Ground-state energy of soft matter on a line with the Hertzian repulsion max(0, 1 − r/1.8)^(5/2)

Identical classical particles lie on a line at mean density 1, with the pair energy v(r) = max(0, 1 − r/1.8)^(5/2). They may coincide. Bound e₀, the infimum of the energy per particle e over all periodic configurations, with any cell and any number of particles in it.

Bounds are rounded outwards (lower ones down, upper ones up) after allowing for numerical error, which can move even a round value. Unless stated otherwise, gaps come from the printed bounds.

Poisson summation gives, for any smooth and rapidly falling radial h,
e = [ĥ(0) − h(0)]/2 + ½ Σ n (v − h)(r) + ½ Σ m ĥ(k),
where n is the mean number of partners at distance r, m ≥ 0 is the Bragg intensity at |k| > 0 (1 for each reciprocal vector of a lattice), and transforms use exp(−2πik·x). The first term is Cohn and Kumar's bound if h ≤ v and ĥ ≥ 0. Numerically v̂(0) = 1.029, and v̂ stays above −10⁻⁵ up to k = 4.

The best trial crystal from a wider scan, and four of its rivals, with each pair on a site costing v(0) = 1. Both v and e use the unrounded r, and e covers all shells, with the tail bounded.
crystal | per site | first three r (n) on other sites | v(r) | e, at most
evenly spaced | 1 | 1 (2), 2 (2), 3 (2) | 0.132, 0, 0 | 0.1316873
evenly spaced | 2 | 2 (4), 4 (4), 6 (4) | 0, 0, 0 | 0.501
evenly spaced | 3 | 3 (6), 6 (6), 9 (6) | 0, 0, 0 | 1.001
evenly spaced | 4 | 4 (8), 8 (8), 12 (8) | 0, 0, 0 | 1.51
evenly spaced | 5 | 5 (10), 10 (10), 15 (10) | 0, 0, 0 | 2.01
Here v is convex, so Jensen's inequality for the j-th neighbours, whose mean distance is j, already proves even spacing optimal. What follows shows how well the Fourier method recovers that.

A certificate of degree 3. With x = 0.5πr² and y = πk²/0.5, the transform takes x, x², x³ times e⁻ˣ to 0.5 − y, 0.75 − 3y + y², 1.875 − 11.25y + 7.5y² − y³ times 0.5^(−1/2) e⁻ʸ. So
h = (0.5568 + 0.0823x − 0.00932x² − 0.007873x³) e⁻ˣ has
ĥ = 0.5^(−1/2) (0.576198125 + 0.03423125y − 0.0683675y² + 0.007873y³) e⁻ʸ.
Interval arithmetic proves h ≤ v and ĥ ≥ 0. It's nearly tight at r = 0.95 (v = 0.1532, h = 0.1532), r = 1.56 (v = 0.006492, h = 0.006461) and k = 0.94 (ĥ = 3.4×10⁻⁵). With ĥ(0) = 0.81487 it gives e₀ ≥ 0.1290.

Higher degrees, verified in the same way, with the best of five widths. Gaps are relative to the upper bound. The shells (uncertified) are the first with a weight over 0.001 in the relaxed optimum, the cheapest n, m ≥ 0 that obey Poisson's formula to that degree. No configuration need have them.
degree | x/πr² | r (n) | k (m) | lower bound | gap | seconds (for that width)
3 | 0.5 | 0.949 (1.62), 1.561 (1.26) | 0.939 (1.57) | 0.12911 | 2.0% | 0.03
7 | 0.8 | 0.937 (1.48), 1.172 (0.31), 1.624 (1.03) | 0.882 (0.95), 1.182 (1.27) | 0.13032 | 1.0% | 0.05
15 | 0.5 | 0.92 (1.44), 1.346 (0.63), 1.655 (0.73) | 0.864 (0.93), 1.212 (1.34) | 0.13061 | 0.82% | 0.06
27 | 1.5 | 0.918 (1.39), 1.138 (0.16), 1.321 (0.2) | 0.86 (0.9), 1.172 (0.64) | 0.130740 | 0.72% | 0.09
41 | 1.5 | 0.912 (1.3), 1.04 (0.17), 1.272 (0.11) | 0.862 (0.92), 1.143 (0.36) | 0.130761 | 0.70% | 0.2
So 0.130761 ≤ e₀ ≤ 0.1316873.

The gap, from unrounded values, shell by shell in the best trial state:
shell | n or m | share of gap
r = 1 | 2 | 0.6%
r = 2 | 2 | 0.2%
r = 3 | 2 | 64.0%
k = 1 | 2 | 27.7%
k = 2 | 2 | 1.0%
k = 3 | 2 | 0.3%
Farther shells supply 6.2%.

The last h also proves e₀ ≥ 0.40823ρ − 0.277469 at every density ρ.

The relaxed optimum ignores that particles are indivisible. Its shells, unrounded, give the count X in a random interval of length 1.4 the variance 0.155, but an integer with that mean has at least 0.24. Averaging (X − 1)(X − 2) ≥ 0 gives Yamada's condition Σ n γ(r) ≥ 0.8, where γ is the overlap of two such windows, which ends at r = 1.4. So h + λγ ≤ v adds 0.4λ to the bound. With λ ≈ 0.41 and a new h of degree 41, 0.1316384 ≤ e₀ ≤ 0.1316873, which closes 95% of the gap. The first shells move to r (n) = 1 (2), 2 (2), 3 (2), 4 (2).